From DQ towards DQG, one inequality at a time: cyclic ozone (O₃), (6e, 6o)

The model geometry is D3h, with these bond lengths in Å: O1–O2, O1–O3, O2–O3 1.40. H is the Coulomb Hamiltonian of 6 electrons in the 6 natural orbitals of a ¹A₁ CASSCF/def2-TZVP solution, with 9 inner orbitals (4 a₁, 1 a₂, 2 b₁, 2 b₂) kept full. This finite model is defined by its integrals in double precision, and its lower bounds say nothing about the continuum.

Orbitals (C2v labels; main atomic weights):
1 (a₁): σ(O–O); O 2p 96%
2 (a₁): σ(O2–O3); O2/O3 2p 84%, O1 2p 15%
3 (b₂): σ(O1–O2, O1–O3); O1 2p 51%, O2/O3 2p 48%
4 (b₂): σ*(O–O); O 2p 99%
5 (a₁): σ*(O1–O2, O1–O3); O1 2p 43%, O2/O3 2p 38%
6 (b₂): σ*(O2–O3); O2/O3 2p 71%, O2/O3 2s 12%

The determinant Φ with occupations |222000⟩ lies at −224.3418 hartree. E is H's lowest singlet eigenvalue, in millihartree (mEh) from there, and −E will be called the correlation energy. Starting from the DQ lower bound, how much does each short violated inequality of type G buy?

Energy bounds are rounded outwards (lower ones down, upper ones up). The gaps and percentages that follow come from the printed numbers.

⟨H⟩ is linear in the one- and two-electron density matrices (the moments), so its minimum under conditions that every state obeys is a lower bound, here certified in interval arithmetic. The minimizing moments are called the optimum. With annihilators a, occupations n = a†a and their total N, ⟨B†B⟩ ≥ 0 for any linear combination B of monomials aa (D), a†a† (Q) or a†a (G). The moments are spin-invariant, and obey the sum rules ⟨X(N − 6)⟩ = ⟨XS_z⟩ = 0 for X = 1 or a†a.

Full CI (92 ¹A₁ functions) gives a state Ψ with the leading weights |222000⟩ 0.895, |211110⟩ 0.013, |220200⟩ 0.011, |202200⟩ 0.011, |121110⟩ 0.011, |112101⟩ 0.011 and occupations 1.943, 1.919, 1.919, 0.098, 0.060, 0.060. Ψ proves E ≤ −177.25 and is numerically exact, so a lower bound's gap to that is its own slack. DQ gives E ≥ −776.1, a gap of 338% of the correlation energy, and DQG gives E ≥ −191.36 (8.0%, in 0.06 s). Each step below finds a few monomials that expose a violation in the last optimum, imposes the condition on all their combinations (a small block of its matrix), and minimizes again. Progress is given as a share of the way from DQ to DQG. Moments are uncertified, and those of the DQ optimum include the occupations 1.710, 1.710, 1.710, 0.290, 0.290, 0.290.

Step 1. The optimum violates G on orbitals 1 [σ(O–O)], 2 [σ(O2–O3)], 3 [σ(O1–O2, O1–O3)], 4 [σ*(O–O)], 5 [σ*(O1–O2, O1–O3)] and 6 [σ*(O2–O3)]. Take B₁ = a†₆↑a₂↑, B₂ = a†₅↑a₃↑ and B₃ = a†₁↑a₄↑.
rounded mean of | Ψ | DQ
B₁†B₁ = n₂↑(1−n₆↑) = n₂↑ − n₂↑n₆↑ | 0.941 | 0.855
B₂†B₂ = n₃↑(1−n₅↑) = n₃↑ − n₃↑n₅↑ | 0.941 | 0.855
B₃†B₃ = (1−n₁↑)n₄↑ = n₄↑ − n₁↑n₄↑ | 0.006 | 0.145
B₁†B₂ = a†₂↑a₆↑a†₅↑a₃↑ = −a†₂↑a†₅↑a₆↑a₃↑ | 0.004 | 0.000
B₁†B₃ = a†₂↑a₆↑a†₁↑a₄↑ = a†₁↑a†₂↑a₆↑a₄↑ | −0.039 | −0.352
B₂†B₃ = a†₃↑a₅↑a†₁↑a₄↑ = a†₁↑a†₃↑a₅↑a₄↑ | 0.039 | 0.352
For B = B₁ − B₂ + 2B₃, the last column gives ⟨B†B⟩ = 0.855 + 0.855 + 4×0.145 − 2×0.000 − 4×0.352 − 4×0.352 = −0.526, against 1.586 in Ψ. Then E ≥ −771.7, up by 4.4, and 0.8% of the way.

Step 2. The optimum violates G on orbitals 1 [σ(O–O)], 3 [σ(O1–O2, O1–O3)], 4 [σ*(O–O)] and 5 [σ*(O1–O2, O1–O3)]. Take B₁ = a†₃↑a₁↓ and B₂ = a†₅↑a₄↓.
rounded mean of | Ψ | after step 1
B₁†B₁ = n₁↓(1−n₃↑) = n₁↓ − n₁↓n₃↑ | 0.032 | 0.019
B₂†B₂ = n₄↓(1−n₅↑) = n₄↓ − n₄↓n₅↑ | 0.037 | 0.015
B₁†B₂ = a†₁↓a₃↑a†₅↑a₄↓ = a†₁↓a†₅↑a₄↓a₃↑ | 0.002 | 0.048
In the last column the cross term's size exceeds the Cauchy–Schwarz limit √(0.019×0.015) = 0.017. For B = B₁ − B₂, ⟨B†B⟩ = 0.019 + 0.015 − 2×0.048 = −0.062, against 0.065 in Ψ. Then E ≥ −771.2, up by 0.5, and 0.8% of the way.

Step 3. The optimum violates G on orbitals 1 [σ(O–O)], 2 [σ(O2–O3)], 3 [σ(O1–O2, O1–O3)], 4 [σ*(O–O)], 5 [σ*(O1–O2, O1–O3)] and 6 [σ*(O2–O3)]. Take B₁ = a†₄↑a₁↑, B₂ = a†₂↑a₆↑ and B₃ = a†₃↑a₅↑.
rounded mean of | Ψ | after step 2
B₁†B₁ = n₁↑(1−n₄↑) = n₁↑ − n₁↑n₄↑ | 0.928 | 0.814
B₂†B₂ = (1−n₂↑)n₆↑ = n₆↑ − n₂↑n₆↑ | 0.012 | 0.153
B₃†B₃ = (1−n₃↑)n₅↑ = n₅↑ − n₃↑n₅↑ | 0.012 | 0.150
B₁†B₂ = a†₁↑a₄↑a†₂↑a₆↑ = a†₁↑a†₂↑a₆↑a₄↑ | −0.039 | −0.262
B₁†B₃ = a†₁↑a₄↑a†₃↑a₅↑ = a†₁↑a†₃↑a₅↑a₄↑ | 0.039 | 0.263
B₂†B₃ = a†₆↑a₂↑a†₃↑a₅↑ = −a†₃↑a†₆↑a₅↑a₂↑ | 0.004 | 0.037
For B = B₁ + 2B₂ − 2B₃, the last column gives ⟨B†B⟩ = 0.814 + 4×0.153 + 4×0.150 − 4×0.262 − 4×0.263 − 8×0.037 = −0.370, against 0.680 in Ψ. Then E ≥ −767.4, up by 3.8, and 1.5% of the way.

Step 4. The optimum violates G on orbitals 1 [σ(O–O)], 2 [σ(O2–O3)], 4 [σ*(O–O)] and 6 [σ*(O2–O3)]. Take B₁ = a†₂↑a₁↓ and B₂ = a†₆↑a₄↓.
rounded mean of | Ψ | after step 3
B₁†B₁ = n₁↓(1−n₂↑) = n₁↓ − n₁↓n₂↑ | 0.032 | 0.050
B₂†B₂ = n₄↓(1−n₆↑) = n₄↓ − n₄↓n₆↑ | 0.037 | 0.045
B₁†B₂ = a†₁↓a₂↑a†₆↑a₄↓ = a†₁↓a†₆↑a₄↓a₂↑ | −0.002 | −0.076
In the last column the cross term's size exceeds the Cauchy–Schwarz limit √(0.050×0.045) = 0.047. For B = B₁ + B₂, ⟨B†B⟩ = 0.050 + 0.045 − 2×0.076 = −0.057, against 0.065 in Ψ. Then E ≥ −767.3, up by 0.1, and 1.5% of the way.

Step 5. The optimum violates G on orbitals 2 [σ(O2–O3)], 3 [σ(O1–O2, O1–O3)], 5 [σ*(O1–O2, O1–O3)] and 6 [σ*(O2–O3)]. Take B₁ = a†₅↑a₆↓ and B₂ = a†₃↑a₂↓.
rounded mean of | Ψ | after step 4
B₁†B₁ = (1−n₅↑)n₆↓ = n₆↓ − n₅↑n₆↓ | 0.025 | 0.075
B₂†B₂ = n₂↓(1−n₃↑) = n₂↓ − n₂↓n₃↑ | 0.032 | 0.071
B₁†B₂ = a†₆↓a₅↑a†₃↑a₂↓ = a†₃↑a†₆↓a₅↑a₂↓ | −0.004 | −0.100
In the last column the cross term's size exceeds the Cauchy–Schwarz limit √(0.075×0.071) = 0.073. For B = B₁ + B₂, ⟨B†B⟩ = 0.075 + 0.071 − 2×0.100 = −0.054, against 0.049 in Ψ. Then E ≥ −766.6, up by 0.7, and 1.6% of the way.

Step 6. The optimum violates G on orbitals 3 [σ(O1–O2, O1–O3)], 4 [σ*(O–O)] and 6 [σ*(O2–O3)]. Take B₁ = a†₃↑a₄↑, B₂ = a†₄↓a₆↓ and B₃ = a†₆↑a₄↑.
rounded mean of | Ψ | after step 5
B₁†B₁ = (1−n₃↑)n₄↑ = n₄↑ − n₃↑n₄↑ | 0.025 | 0.176
B₂†B₂ = (1−n₄↓)n₆↓ = n₆↓ − n₄↓n₆↓ | 0.027 | 0.028
B₃†B₃ = n₄↑(1−n₆↑) = n₄↑ − n₄↑n₆↑ | 0.046 | 0.028
B₁†B₂ = a†₄↑a₃↑a†₄↓a₆↓ = a†₄↑a†₄↓a₆↓a₃↑ | 0.000 | 0.058
B₁†B₃ = −n₄↑a†₆↑a₃↑ | 0.000 | 0.043
B₂†B₃ = a†₆↓a₄↓a†₆↑a₄↑ = a†₆↑a†₆↓a₄↓a₄↑ | 0.010 | −0.031
For B = B₁ − 2B₂ − 2B₃, the last column gives ⟨B†B⟩ = 0.176 + 4×0.028 + 4×0.028 − 4×0.058 − 4×0.043 − 8×0.031 = −0.252, against 0.397 in Ψ. Then E ≥ −766.5, up by 0.1, and 1.6% of the way.

Step 7. The optimum violates G on orbitals 2 [σ(O2–O3)], 3 [σ(O1–O2, O1–O3)], 4 [σ*(O–O)], 5 [σ*(O1–O2, O1–O3)] and 6 [σ*(O2–O3)]. Take B₁ = a†₆↑a₂↑, B₂ = a†₃↑a₅↑ and B₃ = a†₄↑a₅↑.
rounded mean of | Ψ | after step 6
B₁†B₁ = n₂↑(1−n₆↑) = n₂↑ − n₂↑n₆↑ | 0.941 | 0.746
B₂†B₂ = (1−n₃↑)n₅↑ = n₅↑ − n₃↑n₅↑ | 0.012 | 0.153
B₃†B₃ = (1−n₄↑)n₅↑ = n₅↑ − n₄↑n₅↑ | 0.027 | 0.017
B₁†B₂ = a†₂↑a₆↑a†₃↑a₅↑ = −a†₂↑a†₃↑a₆↑a₅↑ | −0.029 | −0.283
B₁†B₃ = a†₂↑a₆↑a†₄↑a₅↑ = −a†₂↑a†₄↑a₆↑a₅↑ | 0.000 | −0.004
B₂†B₃ = −n₅↑a†₄↑a₃↑ | 0.000 | −0.060
For B = B₁ + 2B₂ + 2B₃, the last column gives ⟨B†B⟩ = 0.746 + 4×0.153 + 4×0.017 − 4×0.283 − 4×0.004 − 8×0.060 = −0.202, against 0.981 in Ψ. Then E ≥ −766.1, up by 0.4, and 1.7% of the way.

Step 8. The optimum violates G on orbitals 1 [σ(O–O)], 2 [σ(O2–O3)], 3 [σ(O1–O2, O1–O3)], 4 [σ*(O–O)], 5 [σ*(O1–O2, O1–O3)] and 6 [σ*(O2–O3)]. Take B₁ = a†₅↑a₃↑, B₂ = a†₁↑a₄↑ and B₃ = a†₂↑a₆↑.
rounded mean of | Ψ | after step 7
B₁†B₁ = n₃↑(1−n₅↑) = n₃↑ − n₃↑n₅↑ | 0.941 | 0.766
B₂†B₂ = (1−n₁↑)n₄↑ = n₄↑ − n₁↑n₄↑ | 0.006 | 0.184
B₃†B₃ = (1−n₂↑)n₆↑ = n₆↑ − n₂↑n₆↑ | 0.012 | 0.160
B₁†B₂ = a†₃↑a₅↑a†₁↑a₄↑ = a†₁↑a†₃↑a₅↑a₄↑ | 0.039 | 0.227
B₁†B₃ = a†₃↑a₅↑a†₂↑a₆↑ = −a†₂↑a†₃↑a₆↑a₅↑ | −0.029 | −0.280
B₂†B₃ = a†₄↑a₁↑a†₂↑a₆↑ = −a†₂↑a†₄↑a₆↑a₁↑ | −0.002 | 0.023
For B = 2B₁ − 2B₂ + 3B₃, the last column gives ⟨B†B⟩ = 4×0.766 + 4×0.184 + 9×0.160 − 8×0.227 − 12×0.280 − 12×0.023 = −0.212, against 3.260 in Ψ. Then E ≥ −765.8, up by 0.3, and 1.8% of the way.

Step 9. The optimum violates G on orbitals 1 [σ(O–O)], 2 [σ(O2–O3)] and 5 [σ*(O1–O2, O1–O3)]. Take B₁ = a†₂↑a₅↓, B₂ = a†₅↑a₅↓ and B₃ = a†₁↑a₁↓.
rounded mean of | Ψ | after step 8
B₁†B₁ = (1−n₂↑)n₅↓ = n₅↓ − n₂↑n₅↓ | 0.008 | 0.135
B₂†B₂ = (1−n₅↑)n₅↓ = n₅↓ − n₅↑n₅↓ | 0.017 | 0.033
B₃†B₃ = (1−n₁↑)n₁↓ = n₁↓ − n₁↑n₁↓ | 0.018 | 0.020
B₁†B₂ = −n₅↓a†₅↑a₂↑ | 0.000 | 0.018
B₁†B₃ = a†₅↓a₂↑a†₁↑a₁↓ = a†₁↑a†₅↓a₂↑a₁↓ | 0.000 | 0.052
B₂†B₃ = a†₅↓a₅↑a†₁↑a₁↓ = a†₁↑a†₅↓a₅↑a₁↓ | −0.005 | −0.033
For B = B₁ − B₂ − 2B₃, the last column gives ⟨B†B⟩ = 0.135 + 0.033 + 4×0.020 − 2×0.018 − 4×0.052 − 4×0.033 = −0.128, against 0.077 in Ψ. Then E ≥ −765.4, up by 0.4, and 1.8% of the way.

Step 10. The optimum violates G on orbitals 1 [σ(O–O)], 2 [σ(O2–O3)], 3 [σ(O1–O2, O1–O3)], 4 [σ*(O–O)] and 6 [σ*(O2–O3)]. Take B₁ = a†₄↑a₆↓, B₂ = a†₁↑a₂↓ and B₃ = a†₃↑a₃↓.
rounded mean of | Ψ | after step 9
B₁†B₁ = (1−n₄↑)n₆↓ = n₆↓ − n₄↑n₆↓ | 0.018 | 0.038
B₂†B₂ = (1−n₁↑)n₂↓ = n₂↓ − n₁↑n₂↓ | 0.020 | 0.036
B₃†B₃ = (1−n₃↑)n₃↓ = n₃↓ − n₃↑n₃↓ | 0.017 | 0.028
B₁†B₂ = a†₆↓a₄↑a†₁↑a₂↓ = a†₁↑a†₆↓a₄↑a₂↓ | −0.002 | −0.038
B₁†B₃ = a†₆↓a₄↑a†₃↑a₃↓ = a†₃↑a†₆↓a₄↑a₃↓ | −0.003 | −0.018
B₂†B₃ = a†₂↓a₁↑a†₃↑a₃↓ = a†₂↓a†₃↑a₃↓a₁↑ | 0.005 | −0.022
For B = B₁ + B₂ + B₃, the last column gives ⟨B†B⟩ = 0.038 + 0.036 + 0.028 − 2×0.038 − 2×0.018 − 2×0.022 = −0.054, against 0.055 in Ψ. Then E ≥ −764.6, up by 0.8, and 2.0% of the way.

Some later steps, taken in the same way:
step | type | the block's lowest eigenvalue | E ≥ | of the way | gap over −E
15 | G | −0.013 | −763.0 | 2.2% | 330%
20 | G | −0.0028 | −762.3 | 2.4% | 330%
29 | G | −0.00010 | −762.2 | 2.4% | 330%

At step 10, withdrawing the block of step 1, 2, 3, 4, 5, 6, 7, 8, 9 or 10 would cost under 0.1, 0.8, 2.4, under 0.1, 0.7, under 0.1, under 0.1, 0.6, 1.0 or 0.8 mEh. After step 29 the search finds nothing more to add. After step 29, the whole matrix still has an eigenvalue of −0.50 in G.